BeHe₅¹³⁺ as a pentagonal pyramid: a two-sided bound from Temple's inequality, with the next level bounded by Sturmians

An electron moves around these fixed nuclei, with positions (x, y, z) in bohr:
  1: charge 4 at (0, 0, 0.169)
  2: charge 2 at (0.681, 0, −0.271)
  3: charge 2 at (0.21, 0.647, −0.271)
  4: charge 2 at (−0.551, 0.4, −0.271)
  5: charge 2 at (−0.551, −0.4, −0.271)
  6: charge 2 at (0.21, −0.647, −0.271)
E is the ground-state energy. In atomic units, without the constant repulsion between the nuclei, H = −∇²/2 + V, where V is the sum over the nuclei of −(charge)/(distance from the nucleus). Write Δ for ∇².
A variational calculation with many Gaussians gives E ≈ −20.751 (computed). It guides the search, but the proof does not rely on it. The task is to bound E from both sides, without a basis set. Proved bounds are rounded outwards at each step, and the window comes from the printed bounds.

Let E₁ be the next level among states that are even in y, as the lowest one is. On these states (H − E)(H − E₁) ≥ 0, as no level lies between. For a trial state with mean ⟨H⟩ < E₁ and variance σ² = ⟨H²⟩ − ⟨H⟩², that gives
  ⟨H⟩ − σ²/(E₁ − ⟨H⟩) ≤ E ≤ ⟨H⟩ (Temple's inequality).
E₁ may be replaced by a proved lower bound that is still above ⟨H⟩, but not by a variational estimate, which is too high. So first bound E₁ from below.

Let T = (k² − ∇²)/2. By the Birman–Schwinger principle, H has as many levels below −k²/2 as −kT⁻¹V has eigenvalues above k. For one nucleus of charge Z, that operator's eigenvalues are Z/n, and its eigenfunctions are the Sturmians of shell n, which are hydrogen-like orbitals that all have the exponent k. Keep the shells n ≤ N on each nucleus, and raise its other eigenvalues to Z/(N + 1). In the inner product ⟨f|T|g⟩, that gives
  −kT⁻¹V ≤ C + F,
where the number C is the sum of Z/(N + 1) over the nuclei, and F is the sum of Z(1/n − 1/(N + 1)) times the projection on each shell that is kept. F has finite rank, so its eigenvalues are those of a small matrix of the Sturmians' overlaps. These are polynomials times exponentials, such as (1 + kR) exp(−kR) for two 1s Sturmians a distance R apart. If C plus F's second largest eigenvalue on these states is at most k, then E₁ ≥ −k²/2. Each step tries one more shell on each group of nuclei, up to N = 3, and keeps the best if it gains enough. Here are the smallest such k, rounded up, as shells are added, where N is listed for the groups of nuclei {1} and {2, 3, 4, 5, 6}:
  N | size of the matrix | C | k | F's two largest eigenvalues | −k²/2, rounded down
  1, 1 | 4 | 7.000 | 8.03 | 2.001, 1.023 | −32.3
  2, 1 | 7 | 6.333 | 7.41 | 2.669, 1.076 | −27.5
  1, 2 | 15 | 5.333 | 6.75 | 2.060, 1.414 | −22.8 (kept)
  2, 2 | 18 | 4.667 | 6.25 | 2.758, 1.578 | −19.6
  1, 3 | 39 | 4.500 | 6.16 | 2.418, 1.658 | −19.0 (kept)
  2, 3 | 42 | 3.833 | 5.77 | 3.178, 1.935 | −16.7 (kept)
  3, 3 | 48 | 3.500 | 5.71 | 3.533, 2.209 | −16.4 (kept)
At k = 5.71, the condition was verified in interval arithmetic, which proves E₁ ≥ −16.4.

Terms that are alike share a coefficient, and are written as sums:
  Σ is over all the nuclei
  Σ_B is over nuclei 2, 3, 4, 5 and 6
  Σ_K is over the pairs (1, 2), (1, 3), (1, 4), (1, 5) and (1, 6), 0.81 apart
  Σ_L is over the pairs (2, 3), (2, 6), (3, 4), (4, 5) and (5, 6), 0.80 apart
  Σ_T is over the triples (1, 2, 3), (1, 2, 6), (1, 3, 4), (1, 4, 5) and (1, 5, 6)
Inside a sum, a, b and d are the electron's distances from the first, second and third nucleus. So |∇a| = 1 and Δa = 2/a, and c = ∇a·∇b is the cosine of the angle between the directions to the two nuclei. Also r² = x² + y² + z².

Now take ψ = P, with P a combination of Slater-like functions, so that Hψ = VP − ΔP/2. The variance is the mean square of Hψ/ψ − ⟨H⟩, the deviation of the local energy. The tables of regions show where that is large, but do not steer the search. Each round scans a fixed list of functions, with exponents and constants sized from the variational calculation, skipping any that are nearly combinations of those in use. Of the candidates that do not raise ⟨H⟩ too far, it keeps the one that gives the least σ². The others shown are sampled afterwards, favouring a low σ² or ⟨H⟩ but leaving out near-ties with the one kept. These rounds are only computed, and the last state is then treated rigorously.

Using the computed E, draw an exponent at random near 0.9√(−2E), and round it. Start with equal orbitals on all the nuclei, P = Σ(exp(−6.1a)).
Then ⟨H⟩ ≈ −13.2 and σ² ≈ 450. As ⟨H⟩ is above −16.4, this gives no lower bound yet.

Round 1. The variance comes from these regions:
  region | probability | share of σ² | mean deviation there
  within 0.2 of nucleus 1 | 6% | 3% | −1
  within 0.2 of nucleus 2, 3, 4, 5 or 6 | 30% | 83% | 18
  in between | 58% | 12% | −8
  over 0.5 from every nucleus | 6% | 2% | −11
Some of the candidates have these Laplacians:
  f = Σ_K(exp(−3.05a − 3.05b)), Δf = Σ_K((−6.1/a − 6.1/b + 18.605(1 + c)) exp(−3.05a − 3.05b)).
  f = Σ_B(exp(−6.1a)/(1 + a)), Δf = Σ_B((−12.2/(a(1 + a)) + 37.21/(1 + a) − 2/(a(1 + a)²) + 12.2/(1 + a)² + 2/(1 + a)³) exp(−6.1a)).
  f = z² exp(−6.1√(0.1 + r²))/(0.1 + r²), Δf = (2/(0.1 + r²) − 42.7z²/((0.1 + r²)√(0.1 + r²)) − 14z²/(0.1 + r²)² + 37.21r²z²/(0.1 + r²)² + 30.5r²z²/((0.1 + r²)²√(0.1 + r²)) + 8r²z²/(0.1 + r²)³) exp(−6.1√(0.1 + r²)).
With the coefficients that minimize σ² for each of the 85 candidates, the results include:
  function | its coefficient | ⟨H⟩ | σ²
  Σ_K(exp(−3.05a − 3.05b)) | 650 | −20.21 | 12.5
  Σ_T((a + b + d) exp(−2.1a − 2.1b − 2.1d)) | 21 | −19.43 | 15.0
  Σ_B(exp(−6.1a)/(1 + a)) | −0.83 | −18.69 | 94.1
  z² exp(−6.1√(0.1 + r²))/(0.1 + r²) | 35 | −14.11 | 304
Keep Σ_K(exp(−3.05a − 3.05b)). Rounded, P = Σ(exp(−6.1a)) + 600 Σ_K(exp(−3.05a − 3.05b)).
Then ⟨H⟩ ≈ −20.2 and σ² ≈ 12. Temple's correction is about 12/3.8 ≈ 3.2.

Round 2. The variance comes from these regions:
  region | probability | share of σ² | mean deviation there
  within 0.2 of nucleus 1 | 11% | 56% | −5
  within 0.2 of nucleus 2, 3, 4, 5 or 6 | 5% | 14% | 5
  in between | 76% | 28% | 0.6
  over 0.5 from every nucleus | 8% | 2% | −1.4
Some of the candidates have these Laplacians:
  f = Σ_L(exp(−5a − 5b)), Δf = Σ_L((−10/a − 10/b + 50 + 50c) exp(−5a − 5b)).
  f = r² exp(−6.1√(0.3 + r²)), Δf = (6 + 37.21r⁴/(0.3 + r²) + 6.1r⁴/((0.3 + r²)√(0.3 + r²)) − 42.7r²/√(0.3 + r²)) exp(−6.1√(0.3 + r²)).
  f = Σ_K(exp(−6.1b)/(1 + a)), Δf = Σ_K((−12.2/(b(1 + a)) + 37.21/(1 + a) − 2/(a(1 + a)²) + 12.2c/(1 + a)² + 2/(1 + a)³) exp(−6.1b)).
  f = Σ_K(exp(−6.1b)/(0.3 + a)), Δf = Σ_K((−12.2/(b(0.3 + a)) + 37.21/(0.3 + a) − 2/(a(0.3 + a)²) + 12.2c/(0.3 + a)² + 2/(0.3 + a)³) exp(−6.1b)).
  f = Σ_K(exp(−4.88a − 1.22b)), Δf = Σ_K((−9.76/a − 2.44/b + 1.4884(17 + 8c)) exp(−4.88a − 1.22b)).
With the coefficients that minimize σ² for each of the 84 candidates, the results include:
  function | its coefficient | ⟨H⟩ | σ²
  Σ_L(exp(−5a − 5b)) | −37 | −20.31 | 11.5
  r² exp(−6.1√(0.3 + r²)) | 640 | −20.11 | 11.3
  Σ_K(exp(−6.1b)/(1 + a)) | −1.9 | −20.63 | 2.38
  Σ_K(exp(−6.1b)/(0.3 + a)) | −1.2 | −20.63 | 2.22
  Σ_K(exp(−4.88a − 1.22b)) | −38 | −20.65 | 2.57
Keep Σ_K(exp(−6.1b)/(0.3 + a)). Rounded, P = Σ(exp(−6.1a)) + 4 Σ_K(exp(−3.05a − 3.05b)) − 1.2 Σ_K(exp(−6.1b)/(0.3 + a)).
Then ⟨H⟩ ≈ −20.64 and σ² ≈ 2.3. Temple's correction is about 2.3/4.2 ≈ 0.55.

Round 3. The variance comes from these regions:
  region | probability | share of σ² | mean deviation there
  within 0.2 of nucleus 1 | 17% | 19% | −0.7
  within 0.2 of nucleus 2, 3, 4, 5 or 6 | 3% | 22% | 0.6
  in between | 72% | 53% | 0.2
  over 0.5 from every nucleus | 8% | 6% | −0.7
Some of the candidates have these Laplacians:
  f = Σ_L(exp(−3.05a − 3.05b)), Δf = Σ_L((−6.1/a − 6.1/b + 18.605(1 + c)) exp(−3.05a − 3.05b)).
  f = Σ_K(b² exp(−6.1a)), Δf = Σ_K((6 − 12.2b²/a + 37.21b² − 24.4bc) exp(−6.1a)).
  f = exp(−10√(0.3 + r²)), Δf = (100r²/(0.3 + r²) + 10r²/((0.3 + r²)√(0.3 + r²)) − 30/√(0.3 + r²)) exp(−10√(0.3 + r²)).
  f = r² exp(−6.1√(0.1 + r²)), Δf = (6 + 37.21r⁴/(0.1 + r²) + 6.1r⁴/((0.1 + r²)√(0.1 + r²)) − 42.7r²/√(0.1 + r²)) exp(−6.1√(0.1 + r²)).
  f = z² exp(−6.1√(0.3 + r²))/(0.3 + r²), Δf = (2/(0.3 + r²) − 42.7z²/((0.3 + r²)√(0.3 + r²)) − 14z²/(0.3 + r²)² + 37.21r²z²/(0.3 + r²)² + 30.5r²z²/((0.3 + r²)²√(0.3 + r²)) + 8r²z²/(0.3 + r²)³) exp(−6.1√(0.3 + r²)).
With the coefficients that minimize σ² for each of the 83 candidates, the results include:
  function | its coefficient | ⟨H⟩ | σ²
  Σ_L(exp(−3.05a − 3.05b)) | no gain (meaning under about 1%)
  Σ_K(b² exp(−6.1a)) | 0.25 | −20.671 | 1.67
  exp(−10√(0.3 + r²)) | no gain
  r² exp(−6.1√(0.1 + r²)) | 3.0 | −20.623 | 2.14
  z² exp(−6.1√(0.3 + r²))/(0.3 + r²) | 17 | −20.674 | 1.24
Keep z² exp(−6.1√(0.3 + r²))/(0.3 + r²). Rounded, P = Σ(exp(−6.1a)) + 4.2 Σ_K(exp(−3.05a − 3.05b)) − 1.2 Σ_K(exp(−6.1b)/(0.3 + a)) + 17z² exp(−6.1√(0.3 + r²))/(0.3 + r²).
Then ⟨H⟩ ≈ −20.68 and σ² ≈ 1.3. Temple's correction is about 1.3/4.3 ≈ 0.30.

Round 4. The variance comes from these regions:
  region | probability | share of σ² | mean deviation there
  within 0.2 of nucleus 1 | 16% | 25% | −1.2
  within 0.2 of nucleus 2, 3, 4, 5 or 6 | 3% | 31% | 0.5
  in between | 72% | 39% | 0.2
  over 0.5 from every nucleus | 9% | 5% | 0.3
Some of the candidates have these Laplacians:
  f = Σ_K((a − b)² exp(−3.05a − 3.05b)), Δf = Σ_K((4(a − b)/a − 6.1(a − b)²/a − 4(a − b)/b − 6.1(a − b)²/b + 4(1 − c) + 18.605(1 + c)(a − b)²) exp(−3.05a − 3.05b)).
  f = Σ_K(exp(−6.1a)/(1 + b)), Δf = Σ_K((−12.2/(a(1 + b)) + 37.21/(1 + b) − 2/(b(1 + b)²) + 12.2c/(1 + b)² + 2/(1 + b)³) exp(−6.1a)).
With the coefficients that minimize σ² for each of the 82 candidates, the results include:
  function | its coefficient | ⟨H⟩ | σ²
  Σ_K((a − b)² exp(−3.05a − 3.05b)) | 3.4 | −20.711 | 0.758
  Σ_K(exp(−4.88a − 1.22b)) | 1.3 | −20.730 | 0.623
  Σ_L(exp(−3.05a − 3.05b)) | −0.15 | −20.687 | 1.23
  Σ_K(exp(−6.1a)/(1 + b)) | 0.20 | −20.691 | 1.02
Keep Σ_K(exp(−4.88a − 1.22b)). Rounded, P = Σ(exp(−6.1a)) + 7 Σ_K(exp(−3.05a − 3.05b)) − 1.2 Σ_K(exp(−6.1b)/(0.3 + a)) + 40z² exp(−6.1√(0.3 + r²))/(0.3 + r²) + 1.3 Σ_K(exp(−4.88a − 1.22b)).
Then ⟨H⟩ ≈ −20.73 and σ² ≈ 0.64. Temple's correction is about 0.64/4.3 ≈ 0.15.

Round 5. The variance comes from these regions:
  region | probability | share of σ² | mean deviation there
  within 0.2 of nucleus 1 | 18% | 48% | −0.1
  within 0.2 of nucleus 2, 3, 4, 5 or 6 | 3% | 6% | 0.8
  in between | 71% | 35% | within ±0.05
  over 0.5 from every nucleus | 8% | 11% | within ±0.05
Some of the candidates have these Laplacians:
  f = Σ_K(exp(−3.05a − 3.05b)/(a + b)), Δf = Σ_K((−6.1/(a(a + b)) − 6.1/(b(a + b)) + 18.605(1 + c)/(a + b) − 2/(a(a + b)²) − 2/(b(a + b)²) + 12.2(1 + c)/(a + b)² + 4(1 + c)/(a + b)³) exp(−3.05a − 3.05b)).
  f = Σ_B(exp(−20a)), Δf = Σ_B((400 − 40/a) exp(−20a)).
  f = Σ_K((a + b) exp(−3.05a − 3.05b)), Δf = Σ_K((2/a − 6.1(a + b)/a + 2/b − 6.1(a + b)/b − 12.2(1 + c) + 18.605(1 + c)(a + b)) exp(−3.05a − 3.05b)).
  f = Σ_L(exp(−3.05a − 3.05b)/(a + b)), Δf = Σ_L((−6.1/(a(a + b)) − 6.1/(b(a + b)) + 18.605(1 + c)/(a + b) − 2/(a(a + b)²) − 2/(b(a + b)²) + 12.2(1 + c)/(a + b)² + 4(1 + c)/(a + b)³) exp(−3.05a − 3.05b)).
  f = Σ_K(exp(−6.1a − 3.05b)), Δf = Σ_K((−12.2/a − 6.1/b + 9.3025(5 + 4c)) exp(−6.1a − 3.05b)).
With the coefficients that minimize σ² for each of the 80 candidates, the results include:
  function | its coefficient | ⟨H⟩ | σ²
  Σ_K(exp(−3.05a − 3.05b)/(a + b)) | 190 | −20.7448 | 0.225
  Σ_B(exp(−20a)) | 0.018 | −20.7308 | 0.606
  Σ_K((a + b) exp(−3.05a − 3.05b)) | −670 | −20.7387 | 0.310
  Σ_L(exp(−3.05a − 3.05b)/(a + b)) | 0.23 | −20.7275 | 0.606
  Σ_K(exp(−6.1a − 3.05b)) | −6.0 | −20.7450 | 0.135
Keep Σ_K(exp(−6.1a − 3.05b)). Rounded, P = Σ(exp(−6.1a)) + 7.5 Σ_K(exp(−3.05a − 3.05b)) − 1.15 Σ_K(exp(−6.1b)/(0.3 + a)) + 30z² exp(−6.1√(0.3 + r²))/(0.3 + r²) + 3.8 Σ_K(exp(−4.88a − 1.22b)) − 6 Σ_K(exp(−6.1a − 3.05b)).
Then ⟨H⟩ ≈ −20.745 and σ² ≈ 0.13. Temple's correction is about 0.13/4.3 ≈ 0.030.
One more round still finds a gain, but only five rounds were planned, so stop here.

For the last state kept, integration with interval arithmetic on boxes, with separate bounds at the nuclei and far away, gives −20.7462 ≤ ⟨H⟩ ≤ −20.7441 and σ² ≤ 0.136. Temple's correction is at most 0.136/4.34 ≤ 0.0314, which proves −20.7776 ≤ E ≤ −20.7441, a window of 0.034.